Two protons and three neutrons in the 0g9/2 shell with a delta force: bounds on the lowest I = 1/2, T = 1/2 level

Two protons and three neutrons occupy one j = 9/2 orbit, a finite basis of 20 states, as in the simplest model of ⁸⁵Mo on a ⁸⁰Zr core. In MeV,
H = −2 n₀ − 0.52 n₁ − 0.48 n₂ − 0.22 n₃ − 0.25 n₄ − 0.18 n₅ − 0.15 n₆ − 0.2 n₇ − 0.08 n₈ − 0.36 n₉,
where n_J counts the pairs of angular momentum J = 0, …, 9 (isospin 1 for even J, 0 for odd). The pair energies are those of an attractive contact force whose spin-triplet strength is 0.5 times its singlet strength, scaled and rounded. Bound E, the lowest of the five levels with total spin I = 1/2 and isospin T = 1/2.

Bounds are rounded outwards (lower ones down, upper ones up), and the certificate's collected terms down. Gaps and percentages come from the printed numbers.

⟨H⟩ depends only on the mean n_J ≥ 0, so minimizing it under any conditions that every state obeys bounds E from below. There are 5·4/2 = 10 pairs, so E ≥ 10·(−2) = −20. Written as a sum over pairs, T² fixes Y = n₀ + n₂ + n₄ + n₆ + n₈ at T(T + 1)/2 + 3·5·3/8 = 6. Likewise I² fixes X = 2 n₁ + 6 n₂ + 12 n₃ + 20 n₄ + 30 n₅ + 42 n₆ + 56 n₇ + 72 n₈ + 90 n₉ at I(I + 1) + 5·3·j(j + 1) = 3/4 + 1485/4 = 372. These sum rules give −13.12, at n₀ = 35/6, n₈ = 1/6 and n₉ = 4.

The square of the rank-k multipole operator (k = 2, …, 9) can't be negative. Recoupled into pairs, it is G_k = 5 + 2 Σ R_k(J) n_J ≥ 0, with R_k(J) = −10(−1)^J{9/2 9/2 J; 9/2 9/2 k} (a 6j symbol). The isovector one (k ≥ 1) is G′_k = 15 + 2 (Σ_(J even) − 3 Σ_(J odd)) R_k(J) n_J ≥ 0. The SO(5) quasi-spin Casimir gives n₀ = [(5 − v)(21 − v)/4 + t(t + 1) − 3/4]/10 at seniority v and reduced isospin t. State counting allows (v, t) = (3, 1/2) and (5, 1/2), with n₀ = 9/10 and 0, so n₀ ≤ 9/10.

Of these 18 inequalities the minimum violates seven. Each step imposes the violated one that raises the bound most. Only the closest runners-up are named, and bounds come from the unrounded minima.
1. Imposing n₀ ≤ 9/10 gives E ≥ −5.73, at n₀ = 9/10, n₁ ≈ 0.211, n₂ = 51/10 and n₉ ≈ 3.79. In its place, G₅ (which was −6.4) would give −9.54, G₉ (which was −6.7) would give −9.55 and G₇ (which was −6.7) would give −9.88.
2. G′₁ = 15 − (198 n₀ − 570 n₁ + 174 n₂ − 450 n₃ + 118 n₄ − 234 n₅ + 30 n₆ + 78 n₇ − 90 n₈ + 486 n₉)/99 is −13 there. Imposing G′₁ ≥ 0 gives E ≥ −5.38, at n₀ = 9/10, n₁ ≈ 1.136, n₂ ≈ 3.868, n₈ ≈ 1.232 and n₉ ≈ 2.864. In its place, G₉ (which was −2.0) would give −5.48.
3. G₃ = 5 − (6006 n₀ + 4550 n₁ + 2093 n₂ − 555 n₃ − 2429 n₄ − 2709 n₅ − 1120 n₆ + 1568 n₇ + 2940 n₈ − 1764 n₉)/3003 is −0.74 there. Imposing G₃ ≥ 0 gives E ≥ −5.31, at n₀ = 9/10, n₁ ≈ 1.136, n₂ ≈ 3.593, n₆ ≈ 0.6049, n₈ ≈ 0.9024 and n₉ ≈ 2.864.
Now all 18 hold. For a certificate, subtract the conditions with rounded multipliers, collect terms, and give all 10 pairs the lowest coefficient:
H ≥ H − 1.362 (9/10 − n₀) − 0.04217 G′₁ − 0.09137 G₃ − 0.2632 (Y − 6) − 0.004747 (X − 372)
≥ 1.0298 − 0.6342 n₀ − 0.6339 n₁ − 0.6339 n₂ − 0.4856 n₃ − 0.6318 n₄ − 0.5046 n₅ − 0.6339 n₆ − 0.3849 n₇ − 0.6339 n₈ − 0.6339 n₉
≥ 1.0298 − 10·0.6342 ≥ −5.32. The unrounded certificate, which isn't printed, proves the stronger −5.31.
Leaving out one group at a time, the linear program falls to −7.49 without seniority, to −5.48 without the G′_k and to −5.38 without the odd-rank G_k, and can spare the even-rank G_k.

Trial states in this sector bound E from above. One of greatest G₂, with n_J ≈ 0.40, 0.49, 1.64, 0.46, 1.51, 1.04, 1.92, 0.15, 0.53, 1.85, gives E ≤ −3.54. The best I = 1/2, T = 1/2 vector in 356 determinants (70 ms), with n_J ≈ 0.85, 0.31, 0.68, 0.32, 2.30, 1.71, 0.94, 0.35, 1.23, 1.32, gives E ≤ −3.91. The best vector's excess of 1.41 MeV over −5.32 comes from the certificate's terms (multiplier times value in the unrounded state), led by 0.09137·5.57 for G₃ (36%), 0.04217·10.7 for G′₁ (32%), 0.1296·1.71 for n₅ (16%), 0.2493·0.345 for n₇ (6%) and 1.362·0.0538 for (9/10 − n₀) (5%).

For O of the form a†a†a† (T1) or a†a†a (T2), the three-body terms of O†O + OO† ≥ 0 cancel, which leaves 49 matrix conditions on the n_J, of size ≤ 10. Step 3 violates ten, above all T2 at rank 11/2 and isospin 1/2. That one implies −17 n₀ + 86 n₁ − 21 n₂ + 150 n₃ + 5 n₄ + 73 n₅ + 15 n₆ + 36 n₇ + 31 n₈ − 39 n₉ ≥ 0, where step 3 has −68, and this cut alone gives −5.15. With all 49, a minimum (uncertified) has n_J ≈ 0.90, 0.98, 2.91, 0.41, 0.88, 0.00, 0.00, 0.00, 1.31, 2.62.
conditions | E ≥ | gap | time
sum rules | −13.12 | 614% | <1 ms
linear program | −5.31 | 93% | 1 ms
+ T1 | −5.31 | 93% | 20 ms
+ T2 | −5.06 | 77% | 50 ms
Gaps to the upper bound are shares of the 1.50 MeV of binding below −2.41, the mean energy of all T = 1/2 states. So −5.06 ≤ E ≤ −3.91 MeV, with the lower bound from the T2 row, whose own certificate isn't printed.

Nearby spins have these numbers of levels, two lower bounds and upper bound.
I | levels | linear program | + T1, T2 | E ≤
1/2 | 5 | −5.31 | −5.06 | −3.91
3/2 | 9 | −5.71 | −5.48 | −4.58
5/2 | 14 | −5.68 | −5.46 | −4.75
7/2 | 17 | −5.65 | −5.43 | −4.99
9/2 | 19 | −6.70 | −6.40 | −5.88
11/2 | 20 | −5.56 | −5.34 | −4.64
13/2 | 21 | −5.49 | −5.27 | −4.67
15/2 | 19 | −5.42 | −5.19 | −4.27
The lowest T = 1/2 level lies at or below −5.88. Run on all 19 possible spins, listed or not, the linear program proves that it has I = 9/2, the least bound among the rest being −5.71 at I = 3/2.